Flux 0 or π in the Hubbard model with exchange on a chain with triangles and four sites per cell

Spin-½ electrons move on an infinite one-dimensional lattice with sites A, B, C and D in each cell. Each cell's bonds, with the far end's cell offset in brackets, are of four types:
  α: A–B, A–C
  β: A–D
  γ: B–C
  δ: A–A(1)
Coordination numbers are 5 for A, 2 for B and C, and 1 for D.

  H = Σ_bonds [−t T_ij + J S_i·S_j] + Σ_sites U d_i,

with T_ij = Σ_σ (c†_iσ c_jσ + h.c.), n_i = n_i↑ + n_i↓, d_i = n_i↑ n_i↓ and S_i the spin at i. Here t = 1, J = 2 and U = 10. In a second model t has the opposite sign on B–C, in every cell. Which has the lower ground-state energy per site e, at n = 1/4, 1/2, 1, 5/4 and 3/2 electrons per site?

Bounds are rounded outwards (lower ones down, upper ones up). Gaps come from the printed numbers.

Only the product of signs around a ring matters. The mean diagonal element of the k-th power of the matrix −t_ij sums closed walks of k steps. For k = 2 to 5 it is 2.5, −1.5, 14.5 and −15 in the first model, and 2.5, 1.5, 14.5 and 15 in the second, so rings of three sites tell them apart.

Lower bounds come from Anderson's argument. In a symmetry-averaged state equivalent terms have equal means, so one cell of H − μ Σ n_i has the same mean as any cluster operator h with the same total coefficient for each type of term. That mean is at least the lowest level of h over all particle numbers, or the sum of these if several clusters share h. The equivalent sites are B ~ C. In the second model the symmetries may change signs of c, so within a type a hopping on a reversed bond counts with a minus sign. The coefficients are optimized on the sites A0 B0 C0 D0 (I) and A0 B0 C0 A1 (II), and then on A0 B0 C0 A1 B1 C1 D1 A2, there with T_ij and S_i·S_j allowed on further pairs, in 8 s a point. Sites are named by position, so B1 is site B of cell 1. Upper bounds are from matrix-product states of bond dimension up to 56. The gap between the two is given relative to the energy that the upper bound gains over uncorrelated sites, filled at random so as to minimize just the on-site terms.

For the first model at n = 1, with sites numbered from 1 as listed, the coefficients on four sites, at μ = 5.36, round to
  h on I = −0.35(T_12 + T_13)/2 − T_14 − 0.06 T_23 + 6.48(S_1·S_2 + S_1·S_3)/2 + 2 S_1·S_4 + 1.81 S_2·S_3 − 0.06 d_1 − 1.3(d_2 + d_3)/2 + 10 d_4 − 0.25 n_1 + 0.59(n_2 + n_3)/2 − 5.36 n_4.
  h on II = −1.65(T_12 + T_13)/2 − 0.94 T_23 − T_14 − 2.48(S_1·S_2 + S_1·S_3)/2 + 0.19 S_2·S_3 + 2 S_1·S_4 + 13.96 d_1 − 3.9 d_4 + 21.3(d_2 + d_3)/2 − 7.06 n_1 + 1.95 n_4 − 11.31(n_2 + n_3)/2.
With 0, 1, 2, … electrons the lowest levels are about 0.00, −5.55, −7.71, −8.490, −8.490, −8.490, −7.83, −6.23, −1.40 on I; 0.00, −8.08, −14.07, −19.054, −19.055, −19.051, −15.10, −8.89, −1.48 on II. The proved minima give e ≥ [−8.4905 − 19.0548 + 5.36 × 4]/4 ≥ −1.527. A separate certificate, not shown, has less rounded coefficients, and its own minima over all particle numbers give −1.526.

For the second, the coefficients on four sites, at μ = 4.641, round to
  h on I = −0.354(T_12 + T_13)/2 − T_14 + 0.061 T_23 + 6.479(S_1·S_2 + S_1·S_3)/2 + 2 S_1·S_4 + 1.811 S_2·S_3 − 0.057 d_1 − 1.296(d_2 + d_3)/2 + 10 d_4 + 0.303 n_1 + 0.708(n_2 + n_3)/2 − 4.641 n_4.
  h on II = −1.646(T_12 + T_13)/2 + 0.939 T_23 − T_14 − 2.479(S_1·S_2 + S_1·S_3)/2 + 0.189 S_2·S_3 + 2 S_1·S_4 + 13.962 d_1 − 3.905 d_4 + 21.296(d_2 + d_3)/2 − 6.898 n_1 + 1.954 n_4 − 9.99(n_2 + n_3)/2.
The levels are about 0.00, −4.84, −6.44, −7.101, −7.101, −7.101, −6.31, −4.16, 1.39 on I; 0.00, −7.41, −13.61, −17.567, −17.567, −17.567, −12.59, −6.59, 1.48 on II. The proved minima give e ≥ [−7.1014 − 17.5671 + 4.641 × 4]/4 ≥ −1.527. A separate certificate with less rounded coefficients gives −1.526.

The table's other lower bounds, including all those on 8 sites, come from separate certificates that are not shown. Unless stated otherwise, what follows uses the better lower bound in each row.
n | model | lower bound, 4 sites | lower bound, 8 sites | upper bound | uncorrelated sites | gap
1/4 | first | −0.825 | −0.747 | −0.693 | 0 | 7.8%
1/4 | second | −0.732 | −0.634 | −0.559 | 0 | 13%
1/2 | first | −1.381 | −1.161 | −1.146 | 0 | 1.3%
1/2 | second | −1.214 | −0.919 | −0.868 | 0 | 5.9%
1 | first | −1.526 | −1.051 | −1.032 | 0 | 1.8%
1 | second | −1.526 | −1.051 | −1.032 | 0 | 1.8%
5/4 | first | 1.059 | 1.436 | 1.527 | 2.500 | 9.4%
5/4 | second | 0.988 | 1.294 | 1.316 | 2.500 | 1.9%
3/2 | first | 3.786 | 4.081 | 4.132 | 5.000 | 5.9%
3/2 | second | 3.619 | 3.839 | 3.854 | 5.000 | 1.3%

The second energy minus the first lies, at
  n = 1/4: between −0.634 + 0.693 = 0.059 and −0.559 + 0.747 = 0.188, so the first model is lower.
  n = 1/2: between −0.919 + 1.146 = 0.227 and −0.868 + 1.161 = 0.293, so the first model is lower.
  n = 1: between −1.051 + 1.032 = −0.019 and −1.032 + 1.051 = 0.019, so these bounds do not decide. The energies are in fact equal: up to signs of c the second model reverses every t, and so does particle–hole conjugation.
  n = 5/4: between 1.294 − 1.527 = −0.233 and 1.316 − 1.436 = −0.12, so the second model is lower.
  n = 3/2: between 3.839 − 4.132 = −0.293 and 3.854 − 4.081 = −0.227, so the second model is lower.
The 4-site bounds decide none of these. By continuity the two energies cross between n = 1/2 and 5/4.